Bazley's projection for a perturbed oscillator in four dimensions

(a) A particle in four dimensions has H = −∇² + V with V = V₀ + P, V₀ = r² and P = r⁴/20 (ħ²/2m = 1). E₀ is its lowest energy with angular momentum ℓ = 1. Bound E₀ from below using only matrix elements of 1/P.
(b) As in (a), with P = r⁴/5.

Bounds are rounded outwards (lower ones down, upper ones up). Gaps and percentages come from the rounded numbers as printed.

(a) Writing ψ = rYf(r), with Y a spherical harmonic, makes f a radial function in 6 dimensions, with ∇²f = f″ + 5f′/r and weight r⁵.

With V₀ alone the levels are eₙ = 4n + 6, so E₀ ≥ 6. As P > 0, Cauchy–Schwarz gives P ≥ Σ|φᵢ⟩(M⁻¹)ᵢⱼ⟨φⱼ| over the first few eigenfunctions, with Mᵢⱼ = (φᵢ, φⱼ/P). This leaves all other levels unmoved. Here 1/P = 20/r⁴. In units of ‖φ₀‖², integrals are averages over e^(−r²), with ⟨rⁿ⁺²⟩/⟨rⁿ⟩ = (n + 6)/2.

Start with φ₀ = e^(−r²/2):
  M₀₀ = ⟨20/r⁴⟩ = 10
The lowest level moves to 6 + 1/10, which is under e₁ = 10 and so bounds E₀.

Add φ₁ = (1 − r²/3)e^(−r²/2), of energy 10 and squared norm 1/3:
  M₀₁ = ⟨20/r⁴ − 20/(3r²)⟩ = 10 − 10/3 = 20/3
  M₁₁ = ⟨20/r⁴ − 40/(3r²) + 20/9⟩ = 10 − 20/3 + 20/9 = 50/9
On this span the operator is diag(e) + M⁻¹diag(‖φ‖²) = [[13/2, −1/5], [−3/5, 103/10]]. Its characteristic equation 100E² − 1680E + 6683 = 0 has no root below 6.468, which is under e₂ = 14 and so bounds E₀.

Add φ₂ = (1 − 2r²/3 + r⁴/12)e^(−r²/2), of energy 14 and squared norm 1/6:
  M₀₂ = ⟨20/r⁴ − 40/(3r²) + 5/3⟩ = 10 − 20/3 + 5/3 = 5
  M₁₂ = ⟨20/r⁴ − 20/r² + 55/9 − 5r²/9⟩ = 10 − 10 + 55/9 − 5/3 = 40/9
  M₂₂ = ⟨20/r⁴ − 80/(3r²) + 110/9 − 20r²/9 + 5r⁴/36⟩ = 10 − 40/3 + 110/9 − 20/3 + 5/3 = 35/9
On this span the operator is diag(e) + M⁻¹diag(‖φ‖²) = [[33/5, −2/5, 1/10], [−6/5, 23/2, −3/5], [3/5, −6/5, 73/5]]. Its characteristic equation 500E³ − 16350E² + 169450E − 547989 = 0 has no root below 6.5019, which is under e₃ = 18 and so bounds E₀.

Upper bound. Take f = (1 + r²/5)φ with φ = e^(−7r²/10). Averaging over the normalized φ², ⟨rⁿ⁺²⟩/⟨rⁿ⟩ = 5(n + 6)/14, so ⟨r²⟩ = 15/7, ⟨r⁴⟩ = 300/49, ⟨r⁶⟩ = 7500/343 and ⟨r⁸⟩ = 225000/2401. Then
  norm = ⟨r⁴/25 + 2r²/5 + 1⟩ = 12/49 + 6/7 + 1 = 103/49
  kinetic = ⟨49r⁶/625 + 14r⁴/25 + r²⟩ = 12/7 + 24/7 + 15/7 = 51/7
  potential = ⟨r⁸/500 + 3r⁶/50 + 9r⁴/20 + r²⟩ = 450/2401 + 450/343 + 135/49 + 15/7 = 15360/2401
and E₀ ≤ (51/7 + 15360/2401)/(103/49) = 32853/5047 < 6.50942.

So 6.50190 ≤ E₀ ≤ 6.50942, a gap of 1.5% of the shift that P causes (0.509). Numerically (uncertified) E₀ ≈ 6.508850. On the same scale the lower bounds 6.00000, 6.10000, 6.46800 and 6.50190 miss it by 100%, 80%, 8.0% and 1.4%, and the upper by 0.11%.

(b) With V₀ alone the levels are eₙ = 4n + 6, so E₀ ≥ 6. Here 1/P = 5/r⁴.

Start with φ₀ = e^(−r²/2):
  M₀₀ = ⟨5/r⁴⟩ = 5/2
The lowest level moves to 6 + 2/5 = 32/5, which is under e₁ = 10 and so bounds E₀.

Add φ₁ = (1 − r²/3)e^(−r²/2), of energy 10 and squared norm 1/3:
  M₀₁ = ⟨5/r⁴ − 5/(3r²)⟩ = 5/2 − 5/6 = 5/3
  M₁₁ = ⟨5/r⁴ − 10/(3r²) + 5/9⟩ = 5/2 − 5/3 + 5/9 = 25/18
On this span the operator is diag(e) + M⁻¹diag(‖φ‖²) = [[8, −4/5], [−12/5, 56/5]]. Its characteristic equation 25E² − 480E + 2192 = 0 has no root below 7.483, which is under e₂ = 14 and so bounds E₀.

Add φ₂ = (1 − 2r²/3 + r⁴/12)e^(−r²/2), of energy 14 and squared norm 1/6:
  M₀₂ = ⟨5/r⁴ − 10/(3r²) + 5/12⟩ = 5/2 − 5/3 + 5/12 = 5/4
  M₁₂ = ⟨5/r⁴ − 5/r² + 55/36 − 5r²/36⟩ = 5/2 − 5/2 + 55/36 − 5/12 = 10/9
  M₂₂ = ⟨5/r⁴ − 20/(3r²) + 55/18 − 5r²/9 + 5r⁴/144⟩ = 5/2 − 10/3 + 55/18 − 5/3 + 5/12 = 35/36
On this span the operator is diag(e) + M⁻¹diag(‖φ‖²) = [[42/5, −8/5, 2/5], [−24/5, 16, −12/5], [12/5, −24/5, 82/5]]. Its characteristic equation 125E³ − 5100E² + 64300E − 248064 = 0 has no root below 7.494, which is under e₃ = 18 and so bounds E₀.

Upper bound. Take f = (1 + r²/4)φ with φ = e^(−7r²/8). Averaging over the normalized φ², ⟨rⁿ⁺²⟩/⟨rⁿ⟩ = 2(n + 6)/7, so ⟨r²⟩ = 12/7, ⟨r⁴⟩ = 192/49, ⟨r⁶⟩ = 3840/343 and ⟨r⁸⟩ = 92160/2401. Then
  norm = ⟨r⁴/16 + r²/2 + 1⟩ = 12/49 + 6/7 + 1 = 103/49
  kinetic = ⟨49r⁶/256 + 35r⁴/32 + 25r²/16⟩ = 15/7 + 30/7 + 75/28 = 255/28
  potential = ⟨r⁸/80 + 13r⁶/80 + 7r⁴/10 + r²⟩ = 1152/2401 + 624/343 + 96/35 + 12/7 = 81108/12005
and E₀ ≤ (255/28 + 81108/12005)/(103/49) < 7.5467.

So 7.4940 ≤ E₀ ≤ 7.5467, a gap of 3.4% of the shift that P causes (1.54). Numerically (uncertified) E₀ ≈ 7.54465. On the same scale the lower bounds 6.0000, 6.4000, 7.4830 and 7.4940 miss it by 100%, 74%, 4.0% and 3.3%, and the upper by 0.13%.